Adsorbed layer on the square lattice, with V₁, V₂ and Y

The infinite square lattice consists of the integer points (x, y), with metric R² = x² + y². Each site has an occupation n = 0 or 1, and H = Σ V nᵢnⱼ + Σ Y nᵢnⱼnₖnₗ, counting each pair once, with couplings labelled by symmetry class. The particles model adatoms on the hollow sites of an fcc(100) face, ignoring any lower symmetry of the substrate. Y acts on every image of the square (0,0), (1,0), (0,1), (1,1) (1 per site).

class | R² | example | pairs per site
1 | 1 | (0,0) to (1,0) | 2
2 | 2 | (0,0) to (1,1) | 2

Bound the least energy per site E₀ at each coverage θ from 0 to 1, for (V₁, V₂, Y) = (10, 1, 2), (10, 7, −1), (8, 1, −2), (2, 2, −1), (10, −1, 3), (5, −3, −1) and (−20, 15, −3).

With spatial averages θ = ⟨n⟩, P = ⟨nᵢnⱼ⟩ and U = ⟨nᵢnⱼnₖnₗ⟩, the energy per site is E = 2V₁P₁ + 2V₂P₂ + YU. An inequality that holds in every state of a small cluster can be averaged over all the cluster's symmetry images. That makes it a linear constraint on these moments in any configuration, periodic or not. Below, a, b, c, … are the values on a cluster's sites, in order, and brackets give the classes of their pairs. Coexisting domains of two structures attain the chord between their points (θ, E). Kanamori's method proves a chord to be E₀ by writing E minus the chord as a sum of nonnegative terms.

For (10, 1, 2), E = 20P₁ + 2P₂ + 2U. A search of periodic cells suggests these structures, with moments (θ, P₁, P₂, U):
I: the empty lattice; (0, 0, 0, 0); E = 0
II: particles only at (0,0), with periods (2,0), (0,2) (4-site 2×2 cell); (1/4, 0, 0, 0); E = 0
III: particles only where x + y ≡ 0 mod 2 (2-site √2×√2 cell); (1/2, 0, 1/2, 0); E = 1
IV: vacancies only at (0,0), with periods (2,0), (0,2) (4-site 2×2 cell); (3/4, 1/2, 1/2, 0); E = 11
V: the full lattice; (1, 1, 1, 1); E = 24

Chord I–II is exact, as E = 20P₁ + 2P₂ + 2U ≥ 0.
On the square a (0,0), b (1,0), c (0,1), d (1,1) [ab, ac, bd, cd in class 1; ad, bc in 2], the integer N = a+b+c+d has ⟨N⟩ = 4θ and ⟨N²⟩ = 4θ + 8P₁ + 4P₂, so (N−1)(N−2) ≥ 0 gives L₁ = 1 − 4θ + 4P₁ + 2P₂ ≥ 0.
Chord II–III is exact, as E − (4θ − 1) = L₁ + 16P₁ + 2U ≥ 0.
On (0,0), (1,0) [in class 1], L₂ = ⟨(1−a)(1−b)⟩ = 1 − 2θ + P₁ ≥ 0.
On the sites of L₁, N = a+b+c+d has ⟨N⟩ = 4θ and ⟨N²⟩ = 4θ + 8P₁ + 4P₂, so (N−2)(N−3) ≥ 0 gives L₃ = 3 − 8θ + 4P₁ + 2P₂ ≥ 0.
Chord III–IV is exact, as E − (40θ − 19) = 16L₂ + L₃ + 2U ≥ 0.
On (0,0), (1,1) [in class 2], L₄ = ⟨(1−a)(1−b)⟩ = 1 − 2θ + P₂ ≥ 0.
On the square a (0,0), b (1,0), c (0,1), d (1,1), add these lines, whose means follow the arrows:
  2(a + b + c + d) → 8θ
  −(ab + ac + bd + cd) → −4P₁
  −4(ad + bc) → −8P₂
  4abcd → 4U
Over 2⁴ states the least sum is 0, so L₅ = 2θ − P₁ − 2P₂ + U ≥ 0.
Chord IV–V is exact, as E − (52θ − 28) = 22L₂ + 6L₄ + 2L₅ ≥ 0.

So at chemical potential μ the ground state has θ = 1/4 for 0 < μ < 4, θ = 1/2 for 4 < μ < 40 and θ = 3/4 for 40 < μ < 52. A linear program at fixed θ also bounds E₀, starting from the range that the one-site moment leaves each term alone (Fréchet's inequalities). The table gives its bound at the θ of II, III and IV as larger clusters are admitted, and the worst gap there, relative to the 37/8 by which III beats a random arrangement with the same θ, which has E = 45/8.

θ | 1/4 | 1/2 | 3/4 | gap
each term alone (Fréchet) | 0 | 0 | 11 | 22%
plus L on ≤ 4 sites | 0 | 1 | 11 | 0

For (10, 7, −1), E = 20P₁ + 14P₂ − U. The candidates are:
I: θ = 0, E = 0
II: θ = 1/4, E = 0
VI: particles only where y ≡ 0 mod 2 (2-site cell); (1/2, 1/4, 0, 0); E = 5
IV: θ = 3/4, E = 17
V: θ = 1, E = 33

On the square a (0,0), b (1,0), c (0,1), d (1,1) [ad, bc in class 2; abcd in U], ⟨bc(1−d) + abd(1−c) + ad(1−b) + bcd(1−a)⟩ = 2P₂ − 2U, so L₆ = P₂ − U ≥ 0.
Chord I–II is exact, as E = L₆ + 20P₁ + 13P₂ ≥ 0.
Chord II–VI is exact, as E − (20θ − 5) = 5L₁ + L₆ + 3P₂ ≥ 0.
On the square a (0,0), b (1,0), c (0,1), d (1,1) [ab, ac, bd, cd in 1; ad, bc in 2; abcd in U], L₇ = ⟨a(1−b)(1−c)(1−d) + (1−a)(1−c)(1−d) + (1−a)(1−b)(1−d) + (1−a)(1−b)(1−c)⟩ = 3 − 8θ + 4P₁ + 2P₂ − U ≥ 0.
Chord VI–IV is exact, as E − (48θ − 19) = 4L₃ + 4L₄ + L₇ ≥ 0.
Chord IV–V is exact, as E − (64θ − 31) = 16L₂ + 12L₄ + L₇ ≥ 0.
So θ = 1/4 for 0 < μ < 20, θ = 1/2 for 20 < μ < 48 and θ = 3/4 for 48 < μ < 64.

For (8, 1, −2), E = 16P₁ + 2P₂ − 2U. The candidates are:
I: θ = 0, E = 0
II: θ = 1/4, E = 0
III: θ = 1/2, E = 1
V: θ = 1, E = 16

Chord I–II is exact, as E = 2L₆ + 16P₁ ≥ 0.
On the sites of L₅, add:
  ab + ac + bd + cd → 4P₁
  −4abcd → −4U
Over 2⁴ states the least sum is 0, so L₈ = P₁ − U ≥ 0.
Chord II–III is exact, as E − (4θ − 1) = L₁ + 2L₈ + 10P₁ ≥ 0.
Chord III–V is exact, as E − (30θ − 14) = 11L₂ + L₇ + L₈ ≥ 0.
So θ = 1/4 for 0 < μ < 4 and θ = 1/2 for 4 < μ < 30.

For (2, 2, −1), E = 4P₁ + 4P₂ − U. The candidates are:
I: θ = 0, E = 0
II: θ = 1/4, E = 0
VI: θ = 1/2, E = 1
V: θ = 1, E = 7

Chord I–II is exact, as E = L₆ + 4P₁ + 3P₂ ≥ 0.
Chord II–VI is exact, as E − (4θ − 1) = L₁ + L₆ + P₂ ≥ 0.
Chord VI–V is exact, as E − (12θ − 5) = 2L₄ + L₇ ≥ 0.
So θ = 1/4 for 0 < μ < 4 and θ = 1/2 for 4 < μ < 12.

For (10, −1, 3), E = 20P₁ − 2P₂ + 3U. The candidates are:
I: θ = 0, E = 0
III: θ = 1/2, E = −1
IV: θ = 3/4, E = 9
V: θ = 1, E = 21

Chord I–III is exact, as E + 2θ = L₅ + 21P₁ + 2U ≥ 0.
Chord III–IV is exact, as E − (40θ − 21) = 21L₂ + L₅ + 2U ≥ 0.
Chord IV–V is exact, as E − (48θ − 27) = 23L₂ + 4L₄ + 3L₅ ≥ 0.
So θ = 1/2 for −2 < μ < 40 and θ = 3/4 for 40 < μ < 48.

For (5, −3, −1), E = 10P₁ − 6P₂ − U. The candidates are:
I: θ = 0, E = 0
III: θ = 1/2, E = −3
V: θ = 1, E = 3

Chord I–III is exact, as E + 6θ = 3L₅ + 4L₈ + 9P₁ ≥ 0.
Chord III–V is exact, as E − (12θ − 9) = 9L₂ + 3L₅ + 4L₈ ≥ 0.
So θ = 1/2 for −6 < μ < 12.

For (−20, 15, −3), E = −40P₁ + 30P₂ − 3U. The candidates are:
I: θ = 0, E = 0
VI: θ = 1/2, E = −10
V: θ = 1, E = −13

On (0,0), (1,0), (0,1) [ab, ac in 1; bc in 2], (b+c−a)(b+c−a−1) ≥ 0 gives L₉ = θ − 2P₁ + P₂ ≥ 0.
Chord I–VI is exact, as E + 20θ = 3L₆ + 20L₉ + 7P₂ ≥ 0.
Chord VI–V is exact, as E − (−6θ − 7) = 7L₄ + 3L₆ + 20L₉ ≥ 0.
So θ = 1/2 for −20 < μ < −6. At θ = 1/2 the linear program's bound, with Fréchet's inequalities always kept, drops from −10 to −71/7 without L₆ and −20 without L₉. No other single L matters there.

The searches whose results were kept took 0.3 s.